He⁺ in a spherical cavity with a harmonic potential: local-energy bounds

In atomic units, H = −½∇² − 2/r + 0.005r² acts in the 3D continuum region r < 5, with ψ = 0 at r = 5. Bound E, the second level with ℓ = 1, from both sides. Levels are counted within that sector.

Bounds, including intermediate ones, are rounded outwards (lower ones down, upper ones up). Gaps and shortfalls come from the printed numbers.

The term 0.005r² is at least 0. Removing the wall at r = 5 lowers every level, to the Coulomb level n = 1 + 2 = 3, so E ≥ −2²/(2·3²) ≥ −0.2223. A share 0.65 of the kinetic energy holds −2/r above its level n = 2, −0.5/0.65. The other 0.35 sees the empty cavity, whose second level exceeds 1.193, so E ≥ 0.35·1.193 − 0.5/0.65 ≥ −0.3517. The tangent 2/r ≤ 1/r² + 1 turns the empty cavity's Bessel order 3/2 into 1/2. That function's second positive zero exceeds 6.283, so E ≥ 6.283²/50 − 1 ≥ −0.2105.

Put r = 5x and write the radial function as r f(x). On 0 < x < 1,
  Hf = [−4x f″ − 16f′ − (80 − 25x³)f]/(200x).
The boundary condition is f(1) = 0. Any such f with one simple node and a bounded local energy e = Hf/f is the second eigenfunction of H − e, with eigenvalue 0, so E lies between the extremes of e. The node is put at x = 5/11. For e to stay finite, f needs f′(0) = −5f(0) (the cusp), f″(1) = −4f′(1) and f″(5/11) = −(44/5)f′(5/11).

The simplest choice is f = 5825 − 29125x + 52322x² − 43058x³ + 16093x⁴ − 2057x⁵ = (1 − x)(5 − 11x)(1165 − 2097x + 1191x² − 187x³). Then e = (47424 − 65360x + 44085x² − 52425x³ + 29775x⁴ − 4675x⁵)/(233000 − 419400x + 238200x² − 37400x³), which is least at x = 1 and greatest near x = 0.62, so −49/600 ≤ E ≤ 0.276.

Degree 6 allows:
  f = (1 − x)(5 − 11x)(545 − 981x + 518x² + 9x³ − 55x⁴) = 2725 − 13625x + 24281x² − 19034x³ + 5279x⁴ + 979x⁵ − 605x⁶,
  f′ = −13625 + 48562x − 57102x² + 21116x³ + 4895x⁴ − 3630x⁵,
  f″ = 48562 − 114204x + 63348x² + 19580x³ − 18150x⁴,
  200x·Hf = 118760x − 572032x² + 999597x³ − 919585x⁴ + 659385x⁵ − 427450x⁶ + 131975x⁷ + 24475x⁸ − 15125x⁹,
  e = (23752 − 38400x + 24785x² − 20125x³ + 12950x⁴ + 225x⁵ − 1375x⁶)/(109000 − 196200x + 103600x² + 1800x³ − 11000x⁴).
Expand both polynomials in x^j(1 − x)^(6 − j):
j | numerator | denominator | ratio
0 | 23752 | 109000 | 0.2179
1 | 104112 | 457800 | 0.2274
2 | 189065 | 757600 | 0.2496
3 | 170055 | 634200 | 0.2681
4 | 73565 | 289000 | 0.2546
5 | 15402 | 70800 | 0.2175
6 | 1812 | 7200 | 0.2517
The denominators are positive, so f has no other zero and e is a weighted mean of the ratios. Rows 5 and 3, rounded outwards, prove 0.2175 ≤ E ≤ 0.2682. Subdivision sharpens that to 0.2179 ≤ E ≤ 0.2517, with e least at x = 0.

The next level in the sector is Δ ≈ 1.07 higher. Polynomials that share a numerical solution's node, near x = 0.4526, are fitted to flatten e about its energy. Checked exactly, they give:
degree | lower | upper | gap/Δ | seconds
7 | 0.2396 | 0.2454 | 0.0054 | 0.01
9 | 0.242055 | 0.242095 | 3.7e-5 | 0.02
11 | 0.2420736 | 0.2420751 | 1.4e-6 | 0.03
13 | 0.242074342 | 0.242074377 | 3.3e-8 | 0.05

At E ≈ 0.24207 the eigenfunction's series begins 1 − 5x + 8.79x² − 6.40x³ + 0.998x⁴ + 0.658x⁵, and f/2725 begins 1 − 5x + 8.91x² − 6.98x³ + 1.94x⁴ + 0.359x⁵. The printed f of degree 6 has ⟨r⟩ ≈ 2.740, against 2.748 for the eigenfunction (both uncertified). Its bounds are 0.032 Δ apart, while its mean energy is only 2.9e-5 Δ below E (from unrounded values). With the node held at 5/11, the fit of degree 13 gives only 0.229 ≤ E ≤ 0.250, a gap of 0.020 Δ. The comparison bounds fall short of the best upper bound by 0.43 Δ (free atom), 0.55 Δ (shared kinetic energy) and 0.42 Δ (inverse-square tangent).

Local-energy bounds on the same level as the outer wall moves:
outer wall's r | lower | upper
3.5 | 1.0528 | 1.0529
4.5 | 0.4066 | 0.4067
5 | 0.2420 | 0.2421
6.5 | 0.0104 | 0.0105